H₄³⁺ as a kite: a lower bound from the local energy of a combination of Slater functions

An electron moves around these fixed nuclei, with positions (x, y, z) in bohr:
  1: charge 1 at (1.68, 0, 0)
  2: charge 1 at (−1.2, 0, 0)
  3: charge 1 at (−0.24, 0.96, 0)
  4: charge 1 at (−0.24, −0.96, 0)
E is the ground-state energy. In atomic units, without the constant repulsion between the nuclei, H = −∇²/2 + V, where V is the sum over the nuclei of −(charge)/(distance from the nucleus). Write Δ for ∇².
A variational calculation with many Gaussians gives E ≈ −2.4728 (computed). The task is to prove a lower bound without a basis set.

Terms that are alike share a coefficient, and are written as sums:
  Σ is over all the nuclei
  Σ_A is over nucleus 1
  Σ_B is over nucleus 2
  Σ_C is over nuclei 3 and 4
  Σ_K is over the pairs (2, 3) and (2, 4), 1.4 apart
  Σ_L is over the pair (3, 4), 1.9 apart
  Σ_M is over the pairs (1, 3) and (1, 4), 2.1 apart
  Σ_N is over the pair (1, 2), 2.9 apart
  Σ_T is over the triple (2, 3, 4)
Inside a sum, a, b and d are the electron's distances from the first, second and third nucleus. So |∇a| = 1 and Δa = 2/a, and c = ∇a·∇b is the cosine of the angle between the directions to the two nuclei. Also r² = x² + y² + z².

For a positive function P, which may have cusps but no kink across a surface, the local energy of φ = P is
  W = Hφ/φ = V − ΔP/(2P).
For any state ψ, integration by parts gives ⟨ψ|H − W|ψ⟩ = ∫|∇ψ − ψ∇φ/φ|²/2 ≥ 0, so E ≥ inf W (Barta's inequality). If P is a linear combination of fixed functions, W ≥ a given bound is one linear constraint on the coefficients for each point, so the best bound comes from linear programs, and needs no integrals. Only a few constraints are active. Adding a multiple of f to P changes W at the rate ((V − W)f − Δf/2)/P. The sum of these rates, weighted by the active constraints' Lagrange multipliers, is the rate at which the best bound starts to change, so it gives the coefficient's sign. The exception is an f that outgrows P far away, as a negative coefficient would then make P negative. Limits are for ε → 0⁺. Where W diverges, the constraint is that its leading coefficient is not negative, and the rates are those of that coefficient. The rates use the printed coefficients. Multipliers and optimized values are only computed. The multipliers add up to 1, apart from those where W diverges, and negligible ones are left out. “Proved” means that P > 0 and W ≥ the bound were verified for all configurations by interval arithmetic on boxes, with 1/r as a coordinate far away, and with each pole bounded through its coefficient. Proved bounds are rounded down, and the gaps and their percentages come from the bounds and E as printed.

Far away, W tends to −k²/2 if P falls off as exp(−kr), so the bound can only approach E if k ≤ √(−2E) ≈ 2.22. Start with equal orbitals on all the nuclei, P = Σ(exp(−2a)). At a nucleus, W has a pole with coefficient 2/P minus the charge. For one nucleus of each kind:
  nucleus 1: P ≈ 1.030, coefficient 0.942
  nucleus 2: P ≈ 1.136, coefficient 0.761
  nucleus 3: P ≈ 1.101, coefficient 0.817
No pole is negative, and E ≥ −3.62 is proved, which leaves a gap of 1.1 to the computed E. W is lowest at (−0.3, 0, 0), 0.90 from nucleus 2, which is constraint (1).

Each new term comes from a scan of simple ones, with exponents and constants sized from the variational calculation. Every candidate in turn is added, with all the coefficients roughly optimized, and is set aside if that fails or makes them very large. One of the rest is picked by how close its bound comes to the computed E, with a penalty for a long formula. The other candidates shown are sampled afterwards, favouring those that gain, but leaving out any that beat it or nearly tie. Pairs of the candidates shown are tried too, though some may be skipped. A pair is kept only if it looks clearly better than those tried that include the term picked and have no tiny coefficient. The search also tries dropping a term that it added earlier. These tries are reported only when they are adopted.

Round 1. About 140 candidates are tried for a term βf, including these:
  f = Σ_K(exp(−1.6a − 0.4b)), Δf = Σ_K((−3.2/a − 0.8/b + 0.16(17 + 8c)) exp(−1.6a − 0.4b)).
  f = Σ_K(exp(−a − b)/(a + b)), Δf = Σ_K((−2/(a(a + b)) − 2/(b(a + b)) + 2(1 + c)/(a + b) − 2/(a(a + b)²) − 2/(b(a + b)²) + 4(1 + c)/(a + b)² + 4(1 + c)/(a + b)³) exp(−a − b)).
  f = Σ_N(exp(−a − b)), Δf = Σ_N((−2/a − 2/b + 2 + 2c) exp(−a − b)).
  f = Σ_B(exp(−2a)), Δf = Σ_B((4 − 4/a) exp(−2a)).
  f = Σ_N(b exp(−2a)), Δf = Σ_N((2/b − 4b/a + 4b − 4c) exp(−2a)). It outgrows P far away, so β ≥ 0.
  f = Σ_L(ab exp(−1.5a − 1.5b)), Δf = Σ_L((2a/b + 2b/a − 6a − 6b + 2c + 4.5ab − 3ac − 3bc + 4.5abc) exp(−1.5a − 1.5b)).
With all the coefficients optimized again:
  f | rate at (1) | best β | bound
  Σ_K(exp(−1.6a − 0.4b)) | 0.53 | 1.4 | −3.51
  Σ_K(exp(−a − b)/(a + b)) | 0.26 | 0.23 | −3.59
  Σ_N(exp(−a − b)) | 0.18 | 10 | −3.02
  Σ_B(exp(−2a)) | 0.047 | no gain (meaning under about 1% of what is left to gain)
  Σ_N(b exp(−2a)) | −0.16 | no gain
  Σ_L(ab exp(−1.5a − 1.5b)) | 0.21 | 5.2 | −3.08
Keep Σ_N(exp(−a − b)), so that P = Σ(exp(−2a)) + β Σ_N(exp(−a − b)).
With β = 10, E ≥ −3.03 is proved, which leaves a gap of 0.56.
At the optimum, the active constraint is:
  (1) (−0.57, 0.57, 0), 0.51 from nucleus 3: multiplier 1

Round 2. About 140 candidates are tried for a term γf, including these:
  f = Σ_T(exp(−0.67a − 0.67b − 0.67d)).
  f = Σ_T(abd exp(−0.67a − 0.67b − 0.67d)).
  f = Σ_N((a − b) exp(−2a)), Δf = Σ_N((2/a − 2/b − 8 + 4b/a + 4a − 4b + 4c) exp(−2a)).
  f = Σ_N(exp(−a − b)/(a + b)), Δf = Σ_N((−2/(a(a + b)) − 2/(b(a + b)) + 2(1 + c)/(a + b) − 2/(a(a + b)²) − 2/(b(a + b)²) + 4(1 + c)/(a + b)² + 4(1 + c)/(a + b)³) exp(−a − b)).
  f = Σ_N(exp(−1.5a − 1.5b)), Δf = Σ_N((−3/a − 3/b + 4.5 + 4.5c) exp(−1.5a − 1.5b)).
  f = Σ_M(ab exp(−a − b)), Δf = Σ_M((2a/b + 2b/a − 4a − 4b + 2c + 2ab − 2ac − 2bc + 2abc) exp(−a − b)). It outgrows P far away, so γ ≥ 0.
  f = Σ_L(exp(−1.5a − 1.5b)), Δf = Σ_L((−3/a − 3/b + 4.5 + 4.5c) exp(−1.5a − 1.5b)).
With all the coefficients optimized again:
  f | rate at (1) | best γ | bound
  Σ_T(exp(−0.67a − 0.67b − 0.67d)) | 0.16 | 3.8 | −2.71
  Σ_T(abd exp(−0.67a − 0.67b − 0.67d)) | −0.17 | no gain
  Σ_N((a − b) exp(−2a)) | 0.0042 | no gain
  Σ_N(exp(−a − b)/(a + b)) | 0.0015 | 15 | −3.01
  Σ_N(exp(−1.5a − 1.5b)) | 0.0019 | 14 | −3.01
  Σ_M(ab exp(−a − b)) | −0.13 | no gain
  Σ_L(exp(−1.5a − 1.5b)) | 0.080 | 3.0 | −2.96
Keep Σ_T(exp(−0.67a − 0.67b − 0.67d)), so that P = Σ(exp(−2a)) + β Σ_N(exp(−a − b)) + γ Σ_T(exp(−0.67a − 0.67b − 0.67d)).
With γ = 4 and β = 8, E ≥ −2.72 is proved, which leaves a gap of 0.25.
At the optimum, the active constraints are:
  (1) (0.32, 0.76, 0), 0.59 from nucleus 3: multiplier 0.74
  (2) (−1, 1, 0), 0.76 from nucleus 3: multiplier 0.26

Round 3. So far k = 2. Try other values in P = Σ(exp(−ka)) + β Σ_N(exp(−0.5ka − 0.5kb)) + γ Σ_T(exp(−ka/3 − kb/3 − kd/3)), with k/3 rounded up to two digits, optimizing the coefficients for each:
  k = 1.6: −2.7633
  k = 1.7: −2.7227
  k = 1.9: −2.7117
  k = 2: −2.7118
  k = 2.2: −2.8757
Keep k = 1.9, so that P = Σ(exp(−1.9a)) + β Σ_N(exp(−0.95a − 0.95b)) + γ Σ_T(exp(−0.64a − 0.64b − 0.64d)).
With γ = 4 and β = 6, E ≥ −2.72 is proved, which leaves a gap of 0.25.
At the optimum, the active constraint is:
  (1) (0.25, 0.66, 0), 0.57 from nucleus 3: multiplier 1

Round 4. About 140 candidates are tried for a term δf, including these:
  f = Σ_A(exp(−1.9a)), Δf = Σ_A((3.61 − 3.8/a) exp(−1.9a)).
  f = Σ_N(b² exp(−1.9a)), Δf = Σ_N((6 − 3.8b²/a + 3.61b² − 7.6bc) exp(−1.9a)). It outgrows P far away, so δ ≥ 0.
  f = Σ_B(exp(−1.9a)/(3 + a)), Δf = Σ_B((−3.8/(a(3 + a)) + 3.61/(3 + a) − 2/(a(3 + a)²) + 3.8/(3 + a)² + 2/(3 + a)³) exp(−1.9a)).
  f = Σ_M(exp(−0.38a − 1.52b)), Δf = Σ_M((−0.76/a − 3.04/b + 0.1444(17 + 8c)) exp(−0.38a − 1.52b)).
  f = Σ_K((a² − b²) exp(−3a)), Δf = Σ_K((−18a + 6b²/a + 9a² − 9b² + 12bc) exp(−3a)).
  f = Σ_L(b exp(−1.9a) + a exp(−1.9b)), Δf = Σ_L((2/b − 3.8b/a + 3.61b − 3.8c) exp(−1.9a) + (2/a − 3.8a/b + 3.61a − 3.8c) exp(−1.9b)). It outgrows P far away, so δ ≥ 0.
  f = Σ_M(exp(−1.5a − 1.5b)), Δf = Σ_M((−3/a − 3/b + 4.5 + 4.5c) exp(−1.5a − 1.5b)).
With all the coefficients optimized again:
  f | rate at (1) | best δ | bound
  Σ_A(exp(−1.9a)) | −0.067 | −0.89 | −2.648
  Σ_N(b² exp(−1.9a)) | −0.48 | no gain
  Σ_B(exp(−1.9a)/(3 + a)) | −0.017 | −1.3 | −2.688
  Σ_M(exp(−0.38a − 1.52b)) | 0.24 | 0.93 | −2.602
  Σ_K((a² − b²) exp(−3a)) | 0.030 | no gain
  Σ_L(b exp(−1.9a) + a exp(−1.9b)) | −0.12 | no gain
  Σ_M(exp(−1.5a − 1.5b)) | 0.085 | 2.1 | −2.627
Keep Σ_M(exp(−0.38a − 1.52b)), so that P = Σ(exp(−1.9a)) + β Σ_N(exp(−0.95a − 0.95b)) + γ Σ_T(exp(−0.64a − 0.64b − 0.64d)) + δ Σ_M(exp(−0.38a − 1.52b)).
With δ = 0.9, γ = 8.6 and β = 5.3, E ≥ −2.603 is proved, which leaves a gap of 0.13.
At the optimum, the active constraints are:
  (1) (−1, 1.1, 0), 0.77 from nucleus 3: multiplier 0.68
  (2) (0.6, 0.6, 0), 0.91 from nucleus 3: multiplier 0.21
  (3) (−1.5, 0.2, 0), 0.36 from nucleus 2: multiplier 0.11

Round 5. About 140 candidates are tried for a term ηf, including these:
  f = Σ_M(ab exp(−1.5a − 1.5b)), Δf = Σ_M((2a/b + 2b/a − 6a − 6b + 2c + 4.5ab − 3ac − 3bc + 4.5abc) exp(−1.5a − 1.5b)).
  f = Σ_C(exp(−3a)), Δf = Σ_C((9 − 6/a) exp(−3a)).
  f = Σ_K(exp(−0.38a − 1.52b)), Δf = Σ_K((−0.76/a − 3.04/b + 0.1444(17 + 8c)) exp(−0.38a − 1.52b)).
  f = Σ_N((a − b) exp(−1.9a)), Δf = Σ_N((2/a − 3.8(a − b)/a − 2/b + 3.8(c − 1) + 3.61(a − b)) exp(−1.9a)).
  f = exp(−1.9√(3 + r²)), Δf = (3.61r²/(3 + r²) + 1.9r²/((3 + r²)√(3 + r²)) − 5.7/√(3 + r²)) exp(−1.9√(3 + r²)).
  f = Σ_L(b exp(−1.9a) + a exp(−1.9b)). It outgrows P far away, so η ≥ 0.
  f = Σ_K((b − a) exp(−1.9b)), Δf = Σ_K((−2/a + 2/b − 3.8(b − a)/b + 3.8(c − 1) + 3.61(b − a)) exp(−1.9b)).
With all the coefficients optimized again:
  f | rates at (1), (2), (3) | weighted sum | best η | bound
  Σ_M(ab exp(−1.5a − 1.5b)) | −0.0016, 0.064, −0.011 | 0.011 | 2.4 | −2.584
  Σ_C(exp(−3a)) | −0.085, −0.096, −0.045 | −0.083 | −0.24 | −2.584
  Σ_K(exp(−0.38a − 1.52b)) | 0.094, −0.045, −0.12 | 0.041 | 0.13 | −2.599
  Σ_N((a − b) exp(−1.9a)) | −0.0023, 0.26, −0.0077 | 0.052 | 0.20 | −2.592
  exp(−1.9√(3 + r²)) | −0.00088, 0.013, −0.011 | 0.00092 | 4.1 | −2.600
  Σ_L(b exp(−1.9a) + a exp(−1.9b)) | 0.19, −0.14, −0.22 | 0.076 | no gain
  Σ_K((b − a) exp(−1.9b)) | 0.26, 0.022, −0.00067 | 0.18 | 0.23 | −2.574
Keep Σ_K((b − a) exp(−1.9b)), so that P = Σ(exp(−1.9a)) + β Σ_N(exp(−0.95a − 0.95b)) + γ Σ_T(exp(−0.64a − 0.64b − 0.64d)) + δ Σ_M(exp(−0.38a − 1.52b)) + η Σ_K((b − a) exp(−1.9b)).
With η = 0.23, δ = 1, γ = 5.5 and β = 4.4, E ≥ −2.576 is proved, which leaves a gap of 0.10.
At the optimum, the active constraints are:
  (1) (−1.4, 0.7, 0), 0.73 from nucleus 2: multiplier 0.7
  (2) (0.5, 0.5, 0), 0.87 from nucleus 3: multiplier 0.22
  (3) (−0.2, 1.3, 0), 0.34 from nucleus 3: multiplier 0.08

Round 6. About 140 candidates are tried for a term ζf, including these:
  f = Σ_N(b² exp(−1.9a)). It outgrows P far away, so ζ ≥ 0.
  f = Σ_B(exp(−1.9a)/(1 + a)), Δf = Σ_B((−3.8/(a(1 + a)) + 3.61/(1 + a) − 2/(a(1 + a)²) + 3.8/(1 + a)² + 2/(1 + a)³) exp(−1.9a)).
  f = Σ_B(exp(−1.9a)/(3 + a)).
  f = Σ_N(ab exp(−1.5a − 1.5b)), Δf = Σ_N((2a/b + 2b/a − 6a − 6b + 2c + 4.5ab − 3ac − 3bc + 4.5abc) exp(−1.5a − 1.5b)).
With all the coefficients optimized again:
  f | rates at (1), (2), (3) | weighted sum | best ζ | bound
  Σ_N(b² exp(−1.9a)) | −0.0062, −0.84, −0.12 | −0.20 | no gain
  Σ_B(exp(−1.9a)/(1 + a)) | −0.041, −0.021, −0.045 | −0.037 | −0.19 | −2.568
  Σ_B(exp(−1.9a)/(3 + a)) | 0.0093, −0.010, −0.023 | 0.0025 | no gain
  Σ_N(ab exp(−1.5a − 1.5b)) | 0.0021, 0.017, −0.013 | 0.0042 | 5.5 | −2.552
Keep Σ_N(ab exp(−1.5a − 1.5b)), so that P = Σ(exp(−1.9a)) + β Σ_N(exp(−0.95a − 0.95b)) + γ Σ_T(exp(−0.64a − 0.64b − 0.64d)) + δ Σ_M(exp(−0.38a − 1.52b)) + η Σ_K((b − a) exp(−1.9b)) + ζ Σ_N(ab exp(−1.5a − 1.5b)).
With ζ = 5.5, η = 0.23, δ = 0.9, γ = 5 and β = 1.9, E ≥ −2.555 is proved, which leaves a gap of 0.082.
At the optimum, the active constraints are:
  (1) (−1.25, 0.69, 0), 0.69 from nucleus 2: multiplier 0.6
  (2) (0.4, 0.5, 0), 0.79 from nucleus 3: multiplier 0.22
  (3) (0, 1.3, 0), 0.42 from nucleus 3: multiplier 0.1
  (4) (−0.96, 0, 0), 0.24 from nucleus 2: multiplier 0.06
  (5) (0.7, 0, 0), 0.98 from nucleus 1: multiplier 0.02

Round 7. About 140 candidates are tried for a term κf, including these:
  f = Σ_L(exp(−0.38a − 1.52b) + exp(−1.52a − 0.38b)), Δf = Σ_L((−0.76/a − 3.04/b + 0.1444(17 + 8c)) exp(−0.38a − 1.52b) + (−3.04/a − 0.76/b + 0.1444(17 + 8c)) exp(−1.52a − 0.38b)).
  f = Σ_K((a − b)² exp(−0.95a − 0.95b)), Δf = Σ_K((4(a − b)/a − 1.9(a − b)²/a − 4(a − b)/b − 1.9(a − b)²/b + 4(1 − c) + 1.805(1 + c)(a − b)²) exp(−0.95a − 0.95b)).
  f = Σ_M((a − b) exp(−1.9a)), Δf = Σ_M((2/a − 3.8(a − b)/a − 2/b + 3.8(c − 1) + 3.61(a − b)) exp(−1.9a)).
  f = Σ_K(exp(−0.95a − 0.95b)), Δf = Σ_K((−1.9/a − 1.9/b + 1.805(1 + c)) exp(−0.95a − 0.95b)).
  f = Σ_M((a + b) exp(−0.95a − 0.95b)), Δf = Σ_M((2/a − 1.9(a + b)/a + 2/b − 1.9(a + b)/b − 3.8(1 + c) + 1.805(1 + c)(a + b)) exp(−0.95a − 0.95b)). It outgrows P far away, so κ ≥ 0.
With all the coefficients optimized again:
  f | rates at (1), (2), (3), (4), (5) | weighted sum | best κ | bound
  Σ_L(exp(−0.38a − 1.52b) + exp(−1.52a − 0.38b)) | −0.069, 0.036, 0.13, −0.31, −0.045 | −0.040 | −0.48 | −2.543
  Σ_K((a − b)² exp(−0.95a − 0.95b)) | −0.24, −0.016, 0.53, 0.94, −0.056 | −0.039 | no gain
  Σ_M((a − b) exp(−1.9a)) | −0.012, 0.37, 0.020, −0.036, 0.95 | 0.093 | 0.098 | −2.544
  Σ_K(exp(−0.95a − 0.95b)) | 0.11, −0.068, −0.081, 0.18, −0.075 | 0.052 | 0.42 | −2.540
  Σ_M((a + b) exp(−0.95a − 0.95b)) | −0.086, 0.058, −0.068, −0.33, 0.21 | −0.061 | no gain
Keep Σ_K(exp(−0.95a − 0.95b)), so that P = Σ(exp(−1.9a)) + β Σ_N(exp(−0.95a − 0.95b)) + γ Σ_T(exp(−0.64a − 0.64b − 0.64d)) + δ Σ_M(exp(−0.38a − 1.52b)) + η Σ_K((b − a) exp(−1.9b)) + ζ Σ_N(ab exp(−1.5a − 1.5b)) + κ Σ_K(exp(−0.95a − 0.95b)).
With κ = 0.4, ζ = 5, η = 0.23, δ = 1.15, γ = 4.8 and β = 3, E ≥ −2.543 is proved, which leaves a gap of 0.070.
At the optimum, the active constraints are:
  (1) (−1.15, 0, 0.47), 0.47 from nucleus 2: multiplier 0.5
  (2) (0.24, 0.53, 0), 0.64 from nucleus 3: multiplier 0.4
  (3) (−1.3, 0.6, 0), 0.61 from nucleus 2: multiplier 0.06
  (4) (−0.1, 1.3, 0), 0.37 from nucleus 3: multiplier 0.04

Round 8. About 140 candidates are tried for a term νf, including these:
  f = Σ_M((a − b) exp(−1.9a)).
  f = Σ_L(ab exp(−0.95a − 0.95b)), Δf = Σ_L((2a/b + 2b/a − 1.9a(2 + c) − 1.9b(2 + c) + 2c + 1.805ab(1 + c)) exp(−0.95a − 0.95b)). It outgrows P far away, so ν ≥ 0.
  f = Σ_K((a − b)² exp(−0.95a − 0.95b)).
  f = Σ_B(exp(−1.9a)), Δf = Σ_B((3.61 − 3.8/a) exp(−1.9a)).
With all the coefficients optimized again:
  f | rates at (1), (2), (3), (4) | weighted sum | best ν | bound
  Σ_M((a − b) exp(−1.9a)) | −0.015, 0.19, −0.011, −0.00058 | 0.068 | 0.094 | −2.534
  Σ_L(ab exp(−0.95a − 0.95b)) | −0.049, −0.049, −0.013, −0.19 | −0.052 | no gain
  Σ_K((a − b)² exp(−0.95a − 0.95b)) | 0.28, 0.0060, −0.069, 0.57 | 0.16 | 0.24 | −2.521
  Σ_B(exp(−1.9a)) | 0.23, −0.056, 0.11, −0.077 | 0.096 | 0.26 | −2.528
Keep Σ_K((a − b)² exp(−0.95a − 0.95b)), so that P = Σ(exp(−1.9a)) + β Σ_N(exp(−0.95a − 0.95b)) + γ Σ_T(exp(−0.64a − 0.64b − 0.64d)) + δ Σ_M(exp(−0.38a − 1.52b)) + η Σ_K((b − a) exp(−1.9b)) + ζ Σ_N(ab exp(−1.5a − 1.5b)) + κ Σ_K(exp(−0.95a − 0.95b)) + ν Σ_K((a − b)² exp(−0.95a − 0.95b)).
With ν = 0.24, κ = 1.7, ζ = 10, η = 0.24, δ = 2.04, γ = 6.6 and β = 4, E ≥ −2.522 is proved, which leaves a gap of 0.049.

In all, P = Σ(exp(−1.9a)) + 4 Σ_N(exp(−0.95a − 0.95b)) + 6.6 Σ_T(exp(−0.64a − 0.64b − 0.64d)) + 2.04 Σ_M(exp(−0.38a − 1.52b)) + 0.24 Σ_K((b − a) exp(−1.9b)) + 10 Σ_N(ab exp(−1.5a − 1.5b)) + 1.7 Σ_K(exp(−0.95a − 0.95b)) + 0.24 Σ_K((a − b)² exp(−0.95a − 0.95b))
gives E ≥ −2.522. The gap is 2.0% of the binding energy, −E.